Frustrated array of π junctions on the trellis lattice: moment bootstrap

On the infinite trellis lattice (the 3.3.3.4.4 tiling, of ladders joined by zigzag bonds), each site has a phase θ and an integer charge n = −i∂/∂θ. A site has 2 leg bonds, 1 rung bond and 2 zigzag bonds. With θ_ij = θ_i − θ_j,
H = ½ Σ n_i² + (1/3) Σ_leg cos θ_ij + (2/3) Σ_rung cos θ_ij + (1/3) Σ_zigzag cos θ_ij.
Bound the ground-state energy per site, e.

Bounds and proved ranges are rounded outwards (lower ends down, upper ends up). Gaps come from the rounded bounds.

A first lower bound is an uncertainty relation. Let C + iS = −(1/3) Σ_leg exp i(θ − θ_j) − (2/3) exp i(θ − θ_rung) − (1/3) Σ_zigzag exp i(θ − θ_j) around a site, so that C² + S² ≤ 4. For A = n − i(0.4)S, A†A ≥ 0 reads n² ≥ 0.4C − 0.16S². A site's energy is at least ½n² − ½C ≥ 0.08C² − 0.3C − 0.32, so e ≥ −0.60125.

Trial states give the upper bounds −0.159 from a mean-field product with |⟨exp iθ⟩| = 0.74; −0.183 from a product of clusters of 4 sites.

The bootstrap works with the moments of a large periodic lattice's ground state, which stays a ground state when averaged over the space group, complex conjugation, the global phase and (θ, n) → (−θ, −n). Let 1 be a neighbour of site 0 across a leg bond, 2 be a neighbour across a rung bond and 3 be a neighbour across a zigzag bond, with a prime for another such neighbour, and average over the choices. Products are Weyl-ordered. Then
e = ½⟨n²⟩ + (1/3)⟨cos(θ₀ − θ₁)⟩ + (1/3)⟨cos(θ₀ − θ₂)⟩ + (1/3)⟨cos(θ₀ − θ₃)⟩.
Minimizing this under constraints that the ground state obeys gives a lower bound. For any operators O, the matrix ⟨O†O′⟩ is positive (positivity), and ⟨[H, O]⟩ = 0 (stationarity). As no O can lower the energy, the matrix G(O, O′) = ½⟨O†[H, O′] + O′†[H, O]⟩ is positive too (stability). For example,
⟨[H, n₀ exp i(θ₀ − θ₁)]⟩ = 1/6 + (1/6)⟨cos(θ₁ − θ₁′)⟩ + (1/3)⟨cos(θ₁ − θ₂)⟩ + (1/3)⟨cos(θ₁ − θ₃)⟩ − ⟨n₀n₁ cos(θ₀ − θ₁)⟩ + ⟨n₀² cos(θ₀ − θ₁)⟩ − (1/6)⟨cos(2θ₀ − 2θ₁)⟩ − (1/6)⟨cos(2θ₀ − θ₁ − θ₁′)⟩ − (1/3)⟨cos(2θ₀ − θ₁ − θ₂)⟩ − (1/3)⟨cos(2θ₀ − θ₁ − θ₃)⟩ = 0
⟨[H, n₀ exp i(θ₀ − θ₂)]⟩ = 1/3 + (1/3)⟨cos(θ₁ − θ₂)⟩ + (1/3)⟨cos(θ₂ − θ₃)⟩ − ⟨n₀n₂ cos(θ₀ − θ₂)⟩ + ⟨n₀² cos(θ₀ − θ₂)⟩ − (1/3)⟨cos(2θ₀ − 2θ₂)⟩ − (1/3)⟨cos(2θ₀ − θ₁ − θ₂)⟩ − (1/3)⟨cos(2θ₀ − θ₂ − θ₃)⟩ = 0
G(n, n) = −(1/3)⟨cos(θ₀ − θ₁)⟩ − (1/3)⟨cos(θ₀ − θ₂)⟩ − (1/3)⟨cos(θ₀ − θ₃)⟩
G(exp(iθ), exp(iθ)) = 1/2
G(n exp(iθ), n exp(iθ)) = 1/8 + (3/2)⟨n²⟩ − (1/3)⟨cos(θ₀ − θ₁)⟩ − (1/3)⟨cos(θ₀ − θ₂)⟩ − (1/3)⟨cos(θ₀ − θ₃)⟩
G(exp(iθ), n exp(iθ)) = 1/4 + ⟨n²⟩

The first rung is positivity for the operators 1, n₀, and n_j and exp ±iθ_0j for the 5 neighbours j of site 0. Later rungs add stationarity and stability, which grow with the moments in use, and these groups of operators (not counting any that the first rung has):
phases (16 operators): exp iθ within two steps
far (44 operators): n and exp iθ_ij on bonds with an end within one step
two-step (40 operators): exp iθ_ik for two-step paths ijk that contain site 0
doubles (70 operators): exp 2iθ_ij on bonds at site 0, and exp ±i(θ_ji + θ_jk) for paths ijk that contain site 0
kicks (32 operators): exp iθ_i times 1, n_i, n_j or exp iθ_ij on the same bonds
currents (20 operators): n_i exp ±iθ_ij there
Each dual certificate is checked in interval arithmetic. Its residual is controlled by a priori bounds from ⟨n²⟩ ≤ 2.1, which holds because e is at most the energy of n = 0.

Each row keeps the earlier constraints. Where there was a choice, the first column shows the gap that each candidate would leave, and the best was taken. Gaps to −0.183 are relative to the best trial state's gain over the state n = 0, which is 0.183.
gap if added | added | moments | largest matrix | e ≥ | gap | seconds (other candidates excluded)
– | first rung | 24 | 17 | −0.344 | 88% | 0.01
phases 88%, far 81%, two-step 69%, doubles 58%, kicks 55%, currents 55%, stationarity 88%, stability 88% | kicks | 88 | 32 | −0.283 | 55% | 0.04
phases 51%, far 53%, two-step 52%, doubles 53%, currents 55%, stationarity 54%, stability 54% | phases | 133 | 42 | −0.277 | 51% | 0.05
far 51%, two-step 50%, doubles 49%, currents 51%, stationarity 50%, stability 50% | doubles | 551 | 87 | −0.273 | 49% | 0.3
far 47%, two-step 46%, currents 43%, stationarity 48%, stability 48% | currents | 579 | 107 | −0.261 | 43% | 0.6
far 39%, two-step 38%, stationarity 42%, stability 40% | two-step | 965 | 147 | −0.253 | 38% | 1
far 37%, stationarity 38%, stability 38% | far | 1370 | 185 | −0.250 | 37% | 3
stationarity 36%, stability 36% | stability | 2557 | 185 | −0.248 | 36% | 23
– | stationarity | 2557 | 185 | −0.246 | 34% | 20
The last rung has 176 stationarity equations. Its gap is 38% without currents, 37% without doubles, 37% without far, 36% without two-step, 36% without stability, 36% without stationarity and still 34% without kicks or without phases.

Some optimal moments of the first and last rungs follow. They are uncertified, and quantities at an optimum use their unrounded values. Extremizing a moment on the last rung, with the energy held below the best trial state's, proves a range for it. A dash marks a first-rung moment that isn't in e, or a range that wasn't calculated.
moment | first rung | last rung | proved range
⟨n²⟩ | 0.25 | 0.36 | 0.19 to 0.55
⟨cos(θ₀ − θ₁)⟩ | −0.51 | −0.48 | −0.64 to −0.03
⟨cos(θ₀ − θ₂)⟩ | −0.64 | −0.62 | −0.68 to −0.36
⟨cos(θ₀ − θ₃)⟩ | −0.258 | −0.173 | –
⟨n₀n₁⟩ | – | −0.060 | –
⟨cos(2θ₀ − 2θ₁)⟩ | – | 0.049 | –
At the last optimum, G(exp(iθ), n exp(iθ))² ≤ G(exp(iθ), exp(iθ)) G(n exp(iθ), n exp(iθ)) reads 0.613² ≤ 0.500 × 1.10. In all, −0.246 ≤ e ≤ −0.183. Fitted to the last rung's moments, the operator A ≈ n₀ + 0.33i Σ_leg sin θ_0j + 0.55i Σ_rung sin θ_0j + 0.21i Σ_zigzag sin θ_0j + 0.04i Σ_leg sin 2θ_0j + 0.085i Σ_rung sin 2θ_0j + 0.024i Σ_zigzag sin 2θ_0j has ⟨A†A⟩ = 0.011 before rounding, against 0.36 for its first term alone, so its square is a nearly tight constraint.

With kicks, phases, doubles, currents and two-step added, at other Josephson couplings:
factor | e ≥ | trial state's e | ⟨n²⟩
1/4 | −0.0152 | −0.0087 | 0.004 to 0.097
1/2 | −0.070 | −0.035 | 0.01 to 0.37
2 | −0.73 | −0.61 | 0.25 to 1.14
4 | −1.82 | −1.62 | 0.42 to 1.81